Rydberg blockade on a 25-site patch of the maple-leaf lattice, at detuning Δ = 2

25 atoms sit on a triangular grid of spacing 1 (dots are empty):
   .   1   .   .   .
 2   3   .   .   .
   4   5   6   7   .
 8   9  10  11   .
  12   .  13  14  15
16  17  18  19  20
  21  22  23   .   .
 .   .  24  25   .
A radius of 1.9 blockades 86 pairs. No such pair may be doubly excited. In units of half the Rabi frequency, H = −Σ σˣᵢ − Δk on the allowed configurations, where k counts excited atoms and Δ = 2. Bound the lowest energy E₀.

Bounds, including those on Hψ/ψ, ⟨k⟩ and the cliques' levels, are rounded outwards (lower ones down, upper ones up) unless marked ≈. Widths come from the printed bounds.

Keeping the blockade only inside the cliques {1,2,3,5}, {4,8,9,12}, {6,7,10,11}, {13,18,23}, {14,15,19,20}, {16,17,21,22}, {24,25} enlarges the space, which can only lower the energy. Each clique is then a superatom whose drive grows as √size, with lowest level −(2 + √(4 + 4×4))/2 > −3.237, −(2 + √(4 + 4×3))/2 = −3 and −(2 + √(4 + 4×2))/2 > −2.733, so E₀ ≥ −5×3.237 − 3 − 2.733 = −21.918.

Off-diagonal elements are ≤ 0, so E₀ ≥ min Hψ/ψ for any ψ > 0 (Barta). The N(k) configurations with k excitations leave at most F(k) atoms free to be excited. Take ψ = 0.88ᵏ. Then Hψ/ψ (last column) is lowest for an excited set that leaves the most free:
k | N | such a set | its free atoms | F | −k/0.88 − 2k − 0.88F ≥
0 | 1 | {} | {1…25} | 25 | −22
1 | 25 | {1} | {4,6…25} | 21 | −21.62
2 | 214 | {7,15} | {1…5,8,9,12,13,16,17,18,21…25} | 17 | −21.24
3 | 783 | {1,7,15} | {4,8,9,12,13,16,17,18,21…25} | 13 | −20.85
4 | 1273 | {1,4,7,15} | {13,16,17,18,21…25} | 9 | −20.47
5 | 884 | {7,13,15,21,25} | {1…5,8} | 6 | −20.97
6 | 231 | {1,4,16,18,20,25} | {6,7,11} | 3 | −21.46
7 | 16 | {1,4,6,15,16,18,25} | {} | 0 | −21.96
So this ψ gives E₀ ≥ −22.00. From above, ψ = 1.5ᵏ weights the rows by N×2.25ᵏ ≈ 1, 56.3, 1083, 8919, 32,626, 50,976, 29,971, 4671. The unrounded weights give ⟨k⟩ ≥ 4.885, so E₀ ≤ −(2 + 2/1.5)⟨k⟩ ≤ −16.28.

Now let ψ be any function of k. Barta gives E₀ ≥ −21.1 if every ratio r(k) = ψ(k+1)/ψ(k) has F(k)r(k) ≤ 21.1 − 2k − k/r(k−1). Rounding each down:
  r(0) = 21.1/25 → 0.844
  r(1) = (21.1 − 2 − 1/0.844)/21 → 0.853
  r(2) = (21.1 − 4 − 2/0.853)/17 → 0.867
  r(3) = (21.1 − 6 − 3/0.867)/13 → 0.895
  r(4) = (21.1 − 8 − 4/0.895)/9 → 0.958
  r(5) = (21.1 − 10 − 5/0.958)/6 → 0.98
  r(6) = (21.1 − 12 − 6/0.98)/3 → 0.992
and finally 21.1 − 14 − 7/0.992 ≈ 0.044 ≥ 0. This is a tridiagonal eigenproblem with squared off-diagonals (k+1)F(k) = 25, 42, 51, 52, 45, 36, 21. Rayleigh's upper bound replaces F(k) by its mean (k+1)N(k+1)/N(k), giving 25, 2²×214/25 ≈ 34.2, 3²×783/214 ≈ 32.9, 4²×1273/783 ≈ 26.0, 5²×884/1273 ≈ 17.4, 6²×231/884 ≈ 9.41, 7²×16/231 ≈ 3.39.

Barta's and Rayleigh's bounds, each optimized separately, with parameters counted after symmetry and widths relative to the 4.0561 that driving provably gains below −14:
  ψ(k), from the two tridiagonal eigenvalues (7 parameters): [−21.0917, −16.5162], 113%
  a factor per excited atom (25 parameters, 0.1 s): [−20.8524, −17.9615], 71%
  × a function of k (31 parameters): [−19.7674, −17.9671], 44%
  × a factor per free atom (55 parameters, 0.6 s): [−18.5362, −18.0399], 12%
  eigenvector (all 3427 configurations): [−18.0562, −18.0561]

With 55 parameters, the ψ found by minimizing ⟨H⟩ has min Hψ/ψ ≈ −23.69, while Barta's best ψ has ⟨H⟩ ≈ −17.85.

Elsewhere ψ(k) gives [−5.18, −4.64] at Δ = −4, [−12.60, −9.80] at Δ = 0 and [−141.05, −140.17] at Δ = 20. For large Δ the ends approach −7Δ − 21/Δ and −7Δ − 3.39/Δ.